The mixture A₅B₂ in a two-dimensional trap, with Gaussian forces

Five bosons A of mass 1 and two bosons B of mass 2 move in ℝ², each with p²/2m + ½mx² (ħ = ω = 1). A pair at distance r has V = −0.2 exp(−r²) for AA, V = 0.2 exp(−r²) for AB and V = 0 for BB. E is the ground-state energy.

Bounds, including those on the pairs' levels, are rounded outwards (lower ones down, upper ones up). The gap and percentages come from the printed numbers.

The total mass is 5 + 4 = 9. Post's identity makes H − 1 a sum of pair terms ½wp² + ½kr² + V, with k = mm′/9 and w = (m + m′)²/(9mm′). Bazley's projection certifies their levels.
pair | number | k | w | √(wk) | first order | level ≥
AA | 10 | 1/9 | 4/9 | 0.2222 | 0.2222 − 0.0667 | 0.1497
AB | 10 | 2/9 | 1/2 | 0.3333 | 0.3333 + 0.0800 | 0.4090
BB | 1 | 4/9 | 4/9 | 0.4444 | 0.4444 + 0 | 0.4444
So E ≥ 1 + 10 × 0.1497 + 10 × 0.4090 + 0.4444 = 7.0314.

The internal kinetic energy of A₅ and B₂ can be reshared, since any normalized mix of pᵢ − P/N, pⱼ − P′/N′ and two species' relative momentum is conjugate to r, with P and P′ their total momenta. A share s from N bosons of total mass M gives like pairs w = 4s/M, and n unlike pairs √w = Σ√(s(N − 1)²/Mn) + √((M + M′)²/9MM′n). A gives 0.71 (was 5/9) to AA and 0.29 (was 4/9) to AB; B gives 0.48 (was 5/9) to AB and 0.52 (was 4/9) to BB (0.29 s to optimize).
pair | w, rounded down | √(wk) | first order | level ≥
AA | 0.71 × 4/5 ≥ 0.56800 | 0.2512 | 0.2512 − 0.0613 | 0.1849
AB | [√(0.29 × 8/25) + √(0.48 × 1/40) + √(9/200)]² ≥ 0.39226 | 0.2952 | 0.2952 + 0.0859 | 0.3761
BB | 0.52 × 1 ≥ 0.52000 | 0.4807 | 0.4807 + 0 | 0.4807
Now E ≥ 1 + 10 × 0.1849 + 10 × 0.3761 + 0.4807 = 7.0907.

From above take exp(−½Σar²), with a = 0.14 for AA, 0.19 for AB and 0.45 for BB. A pair has ⟨r²⟩ = R and ⟨exp(−r²)⟩ = (1 + R)^(−1), where R is its resistance in a network of conductances a. Modes within A have stiffness 5 × 0.14 + 2 × 0.19 = 1.08 and within B have stiffness 5 × 0.19 + 2 × 0.45 = 1.85. Energies are rounded up.
pair | R | (1/2)a(1/m + 1/m′) | (1/2)kR | ⟨V⟩ | all such pairs
AA | 2/1.08 ≈ 1.85185 | 0.140000 | 0.102881 | −0.070129 | 1.727520
AB | (4/5)/1.08 + (1/2)/1.85 + 1/1.900 ≈ 1.53733 | 0.142500 | 0.170815 | 0.078824 | 3.921390
BB | 2/1.85 ≈ 1.081081 | 0.225000 | 0.240241 | 0 | 0.465241
With the centre of mass, E ≤ 7.1142.

So 7.0907 ≤ E ≤ 7.1142. The gap 0.0235 is 1.6% of the trial state's Σ|⟨V⟩| = 1.49, and resharing closed 72% of Post's. Gaussians of the unrounded widths overshoot the reshared levels by totals of 0.0121 for AA, 0.0112 for AB and under 0.0001 for BB, leaving 0.0002 for the trial state's extra kinetic energy and rounding. Repulsion wins, as E is above the free 7.

Changing only AB gives:
V for AB | A's share to AB | Post | reshared | upper
−0.2 exp(−r²) | 0.42 | 5.432 | 5.436 | 5.457
0.1 exp(−r²) | 0.32 | 6.663 | 6.701 | 6.717
0.4 exp(−r²) | 0.24 | 7.700 | 7.806 | 7.873